Weighted clusters for the spin-1/2 Heisenberg model in a field on a six-coordinated hexagonal net, J = (1, 1), h = 1.5

Spins 1/2 sit on an infinite six-coordinated hexagonal net. Its 3D cell has three sites (A1 to A3), and A2(2,1,0) is A2 shifted by (2,1,0) cells. Each cell's nine bonds form two symmetry classes:
class 1, J₁ = 1: A1–A2, A1–A2(2,1,0), A1–A3(0,0,1), A1–A3(1,−1,1), A2–A3, A2–A3(−1,−2,0) (making separate nets)
class 2, J₂ = 1: A1–A1(1,1,0), A2–A2(0,1,0), A3–A3(1,0,0) (making chains)
H = Σ J Sᵢ·Sⱼ − h Σ Sᶻᵢ counts each bond once, with h = 1.5 and ħ = 1. Bound the ground-state energy per site, e.

Bounds are rounded outwards (lower ones down, upper ones up). Unless stated otherwise, gaps and percentages come from the printed numbers.

Let c₁, c₂ be the means of ⟨S·S⟩ over each class and m that of ⟨Sᶻ⟩ over the sites. Then e = 2c₁ + c₂ − 1.5 m. Let each bond take the field 0.25 |J| from each end. One bond splits by its total Sᶻ, with levels −0.75, 0.25, 0, 0.5. Term by term, e ≥ −3 × 0.75 = −2.2500.

Any state bounds e from above. These repeat a unit along the given cell vectors, perhaps with commuting or disjoint gates on top, so that interval arithmetic can evaluate them on the infinite lattice.
optimized unit | repeated by | e ≤
nine unentangled spins | (1,2,0) (1,1,−1) (1,−1,0) | −0.6994
nine spins with 27 commuting gates exp(−iθSᶻSᶻ), one a bond, in local axes | (1,2,0) (1,1,−1) (1,−1,0) | −0.8146
one 9-site cluster | (1,2,0) (1,1,−1) (1,−1,0) | −0.7439
one 9-site cluster joined by one 4-site, one 3-site and one 2-site gate | (1,2,0) (1,1,−1) (1,−1,0) | −0.7699

For Anderson's cluster bound, spread one cell's total couplings, 6 for c₁, 3 for c₂ and −4.5 for m, over the matching terms in a cluster, to make an operator W. Averaged over its symmetry copies, ⟨W⟩ = 3e in the ground state, so e ≥ λ/3 for its lowest eigenvalue λ. The weights can be tuned, and other terms added with weights that cancel over equivalent places, since neither changes that average. These are six of 50 clusters tried with tuned weights, each the best trade-off of bound and simplicity in its size range, except V, picked as a weaker contrast:
I, A1 with four of its six neighbours: A1, A1(1,1,0), A1(−1,−1,0), A2, A2(2,1,0)
II, A1 with its six neighbours: A1, A1(1,1,0), A1(−1,−1,0), A2, A2(2,1,0), A3(0,0,1), A3(1,−1,1)
III, A1 with its six neighbours and two further sites: A1, A1(1,1,0), A1(−1,−1,0), A2, A2(2,1,0), A3(0,0,1), A3(1,−1,1), A2(1,0,0), A2(1,1,0)
IV, A1 with its six neighbours and four further sites: A1, A1(1,1,0), A1(−1,−1,0), A2, A2(2,1,0), A3(0,0,1), A3(1,−1,1), A2(1,0,0), A2(1,1,0), A3(2,0,1), A3(−1,−1,1)
V, a class-2 bond with eight of its ten neighbours and two further sites: A1, A1(1,1,0), A2(1,1,0), A2(2,1,0), A3(0,0,1), A3(2,0,1), A3(1,1,1), A3(1,−1,1), A1(−1,−1,0), A1(2,2,0), A2(1,0,0), A2(2,2,0)
VI, A1 with its six neighbours and seven further sites: A1, A1(1,1,0), A1(−1,−1,0), A2, A2(2,1,0), A3(0,0,1), A3(1,−1,1), A2(0,0,1), A2(2,1,1), A1(0,0,1), A2(1,0,0), A2(1,1,0), A3(2,0,1), A3(−1,−1,1)

The table has certified lower bounds on e, with the number of free weights in brackets. The gap is from a row's best bound to the best trial state's energy, relative to that energy's magnitude, 0.8146.
cluster | sites | bonds by class | equal weights | tuned weights | added pair terms | added three-site terms | gap | seconds
I | 5 | 2+2 | −1.6254 | −1.2443 (2) | none free | none free | 53% | 0.2
II | 7 | 4+2 | −1.5358 | −1.0792 (4) | −1.0792 (6) | none free | 32% | 0.4
III | 9 | 6+3 | −1.3820 | −1.0542 (7) | −0.9816 (17) | −0.9794 (29) | 20% | 1
IV | 11 | 8+3 | −1.3230 | −1.0492 (9) | −0.9741 (31) | −0.9691 (79) | 19% | 9
V | 12 | 8+5 | −1.3522 | −1.0695 (10) | −1.0234 (40) | −1.0211 (115) | 25% | 20
VI | 14 | 12+3 | −1.3129 | −1.0470 (13) | −0.9626 (53) | not run | 18% | 46
On VI, tuned weights close 53% of the gap from −1.3129 and added pair terms 17%. The 11 sites of IV beat the 12 of V by 0.052.

Number the sites of IV from 1 to 11. Each row's terms share its weight evenly.
for | terms | equal weight | mean in a ground state of that W | tuned weight
c₁ | 1–4, 1–5 | 1.5 | −0.344 | 2.53
c₁ | 1–6, 1–7 | 1.5 | −0.344 | 2.53
c₁ | 2–9, 3–8 | 1.5 | −0.171 | 0.74
c₁ | 2–10, 3–11 | 1.5 | −0.644 | 0.2
c₂ | 1–2, 1–3 | 2 | −0.212 | 2.72
c₂ | 8–9 | 1 | −0.677 | 0.28
m | 1 | −9/22 | −0.288 | −2.23
m | 2, 3 | −9/11 | 0.151 | −0.81
m | 4, 5 | −9/11 | 0.446 | −0.55
m | 6, 7 | −9/11 | 0.446 | −0.55
m | 8, 9 | −9/11 | −0.0004 | −0.31
m | 10, 11 | −9/11 | −0.148 | −0.05
Equal weights let m be −0.288 on site 1 but 0.446 on the equivalent site 6. Tuning gives these two terms the weights −2.2 and −0.28, and both means become 0.096 in a mixture of the tuned W's lowest states. For total Sᶻ = −3/2, −1/2, 1/2, 3/2, 5/2, W's lowest levels are −3.0602, −3.1173, −3.1476, −3.1474, −3.1202, and no other sector goes below the least of them. With these rounded weights, interval Cholesky factorization proves W ≥ −3.1476, so e ≥ −1.0492.

That optimum still tells apart operators that the lattice makes equivalent. Added terms equalize the sets (a), (b) and (c) in turn, each the best of up to four tried, using four of the 22 further free weights.
set | added terms | mean just before its turn | weight
(a) | SˣSˣ + SʸSʸ on 2–3 | 0.142 | 0.489
(a) | SˣSˣ + SʸSʸ on 6–10, 7–11 | −0.234 | −0.489
(b) | Sᶻ₂Sᶻ₃ | 0.103 | 0.362
(b) | Sᶻ₆Sᶻ₁₀, Sᶻ₇Sᶻ₁₁ | −0.119 | −0.362
(c) | SˣSˣ + SʸSʸ on 1–10, 1–11 | 0.010 | −0.278
(c) | SˣSˣ + SʸSʸ on 2–6, 3–7 | 0.143 | 0.334
(c) | SˣSˣ + SʸSʸ on 2–8, 3–9 | 0.064 | −0.056
The twelve earlier weights are now 2.653, 2.875, 0.172, 0.3, 2.975, 0.025, −2.483, −0.665, −0.649, −0.621, −0.054, −0.028. With this rounding, W ≥ −2.9993, so e ≥ −0.9998, a gain of 0.0494. With unrounded weights, the three steps bring 50.7%, 28.7% and 20.6% of the gain. The table's −0.9741 comes from a separate certificate, with all 31 free weights tuned to seven decimals.

The best lower bound is the table's entry for VI with added pair terms, whose certificate isn't printed. So −0.9626 ≤ e ≤ −0.8146, which is 0.1152 to 0.2632 below the unentangled state's −0.6994.
uncertified mean | optimum of cluster VI | best trial state | difference × coefficient in e
c₁ | −0.3010 | −0.2577 | 0.0866
c₂ | −0.2084 | −0.1300 | 0.0784
m | 0.1014 | 0.1128 | −0.0171
The last column adds up to 0.1479, which differs from cluster VI's gap of 0.1480 owing to rounding.

Retuning cluster IV, without added terms, at other values of h gives these bounds, beside its uncertified means:
h | e ≥ | c₁ | c₂ | m
0 | −0.9733 | −0.34 | −0.30 | 0.00
0.5 | −0.9825 | −0.33 | −0.30 | 0.04
1 | −1.0083 | −0.32 | −0.29 | 0.07
2 | −1.1076 | −0.29 | −0.25 | 0.13
2.5 | −1.1802 | −0.27 | −0.23 | 0.16
3.5 | −1.3837 | −0.21 | −0.14 | 0.24
Used as a trial state at another h, the original ground state has energy e + (−m)(h − 1.5), which can't be below that row's bound. Since e ≤ −0.8146, h = 3.5 gives m ≤ (−1.3837 + 0.8146)/(−2) ≤ 0.285 and h = 0 gives m ≥ (−0.9733 + 0.8146)/1.5 ≥ −0.106.